Barta's bound for the XXZ model on a polyhedron of 4 triangles, 6 quadrilaterals and 4 pentagons

For 16 spins 1/2, H = Σ (−SᵢˣSⱼˣ − SᵢʸSⱼʸ + SᵢᶻSⱼᶻ) over 28 bonds: the path 1–2–…–16, 1–4, 1–16, 2–12, 3–9, 3–10, 4–6, 5–15, 6–9, 7–14, 8–13, 11–13, 12–16, 14–16. Bound the lowest energy E with total Sᶻ = 0, and the step from E to the lowest energy with Sᶻ = 1.

Bounds are rounded outwards (lower ones down, upper ones up) unless marked “about”. Errors and the step's range come from the printed bounds.

Every exchange element is −1/2, though the graph has odd loops, so E ≥ min Hψ/ψ for any ψ > 0 on the 12,870 configurations with 8 spins down. If a counts antiparallel bonds, ψ = 1 has Hψ/ψ = 7 − a. As a is at most 24 and averages 28×2×8×8/(16×15) = 224/15, −17 ≤ E ≤ −7.933.

Take ψ = tᵃ with t = 1.25. Exchanging an antiparallel bond's spins adds −½t^(the change in a) to the diagonal energy. The worst configuration at each a:
a | configurations | down spins of the worst | Hψ/ψ
24 | 8 | {1,3,5,6,8,11,12,14} | −5 − ½(2 + 2t⁻² + 8t⁻³ + 6t⁻⁴ + 4t⁻⁵ + 2t⁻⁶) ≥ −10.835
22 | 22 | {1,3,5,7,9,12,13,15} | −4 − ½(8t⁻¹ + 4t⁻² + 8t⁻³ + 2t⁻⁴) ≥ −10.938
21 | 96 | {1,3,5,7,9,12,13,14} | −3.5 − ½(2t + 1 + 5t⁻¹ + 5t⁻² + 7t⁻³ + t⁻⁴) ≥ −10.847
20 | 256 | {1,3,5,7,9,11,13,14} | −3 − ½(2t² + 2t + 4t⁻¹ + 6t⁻² + 6t⁻³) ≥ −10.869
19 | 528 | {1,2,5,6,8,10,13,14} | −2.5 − ½(t² + 4t + 2 + 5t⁻¹ + 4t⁻² + 3t⁻³) ≥ −10.830
18 | 984 | {2,3,5,7,9,12,13,15} | −2 − ½(t⁴ + 2t² + 4t + 4t⁻¹ + 2t⁻² + 4t⁻³ + t⁻⁴) ≥ −10.753
17 | 1504 | {1,2,3,5,7,10,13,14} | −1.5 − ½(t³ + 2t² + 4t + 4 + 4t⁻¹ + t⁻² + t⁻³) ≥ −10.716
16 | 1890 | {1,2,5,7,8,10,11,15} | −1 − ½(16t) ≥ −11.000
15 | 2112 | {2,3,4,6,7,11,13,14} | −0.5 − ½(t⁴ + t³ + 3t² + 5t + 3 + 2t⁻¹) ≥ −10.467
14 | 1956 | {2,3,5,8,9,12,13,15} | −½(2t⁴ + 4t² + 8t) ≥ −10.567
13 | 1408 | {1,4…8,11,12} | 0.5 − ½(t⁶ + t⁵ + 2t⁴ + t² + 2t + 2 + 3t⁻¹ + t⁻²) ≥ −9.926
12 | 1040 | {1,4,5,6,7,11,12,13} | 1 − ½(2t⁶ + 2t⁴ + 2t² + 4t + 2) ≥ −10.319
11 | 624 | {1,2,4,5,6,7,11,12} | 1.5 − ½(t⁶ + 2t⁴ + 3t³ + 4t² + t) ≥ −9.529
10 | 232 | {1,2,4,5,6,11,12,13} | 2 − ½(6t⁴ + 4t³) ≥ −9.231
9 | 128 | {1…8} | 2.5 − ½(3t⁵ + t⁴ + 2t³ + t² + 1 + t⁻¹) ≥ −6.933
8 | 76 | {1,2,3,4,6,7,8,9} | 3 − ½(4t⁵ + 4t³) ≥ −7.010
6 | 6 | {2,3,8…13} | 4 − ½(4t⁶ + 2t⁴) ≥ −6.071
So E ≥ −11.000. Raising t worsens the row a = 16, and lowering it a = 22. Numerically, those values of a hold 9.6% and 4.3% of the true state's weight.

For comparison, H is half the sum of the stars of 3 and 4 bonds around every site, with the minima −(3 + 2)/4 and −(4 + 2)/4, so E ≥ ½(−8×1.25 − 8×1.5) = −11.

The eigenvector certifies −9.87124 ≤ E ≤ −9.87123. Barta's and Rayleigh's bounds, each optimized, with parameters counted after symmetry and errors relative to that upper end:
  tᵃ (1 parameter): −10.974 (11%) and −9.723 (1.5%)
  a factor per bond (6 parameters): −10.736 (8.8%) and −9.756 (1.2%)
  + pairs at distance 2 (13 parameters, 0.1 s): −10.656 (8.0%) and −9.829 (0.43%)
  + all pairs (20 parameters, 0.1 s): −10.391 (5.3%) and −9.840 (0.32%)
Rayleigh's best t is about 1.345, and at its unrounded value Barta's bound is about −13.7.

With 7 spins down, such functions give [−9.995, −9.525]. So by them alone the step lies between −9.995 + 9.84 = −0.155 and −9.525 + 10.391 = 0.866, which doesn't even show its sign. That sector's eigenvector certifies [−9.54727, −9.54726], and the two eigenvectors narrow the difference to [0.32396, 0.32398].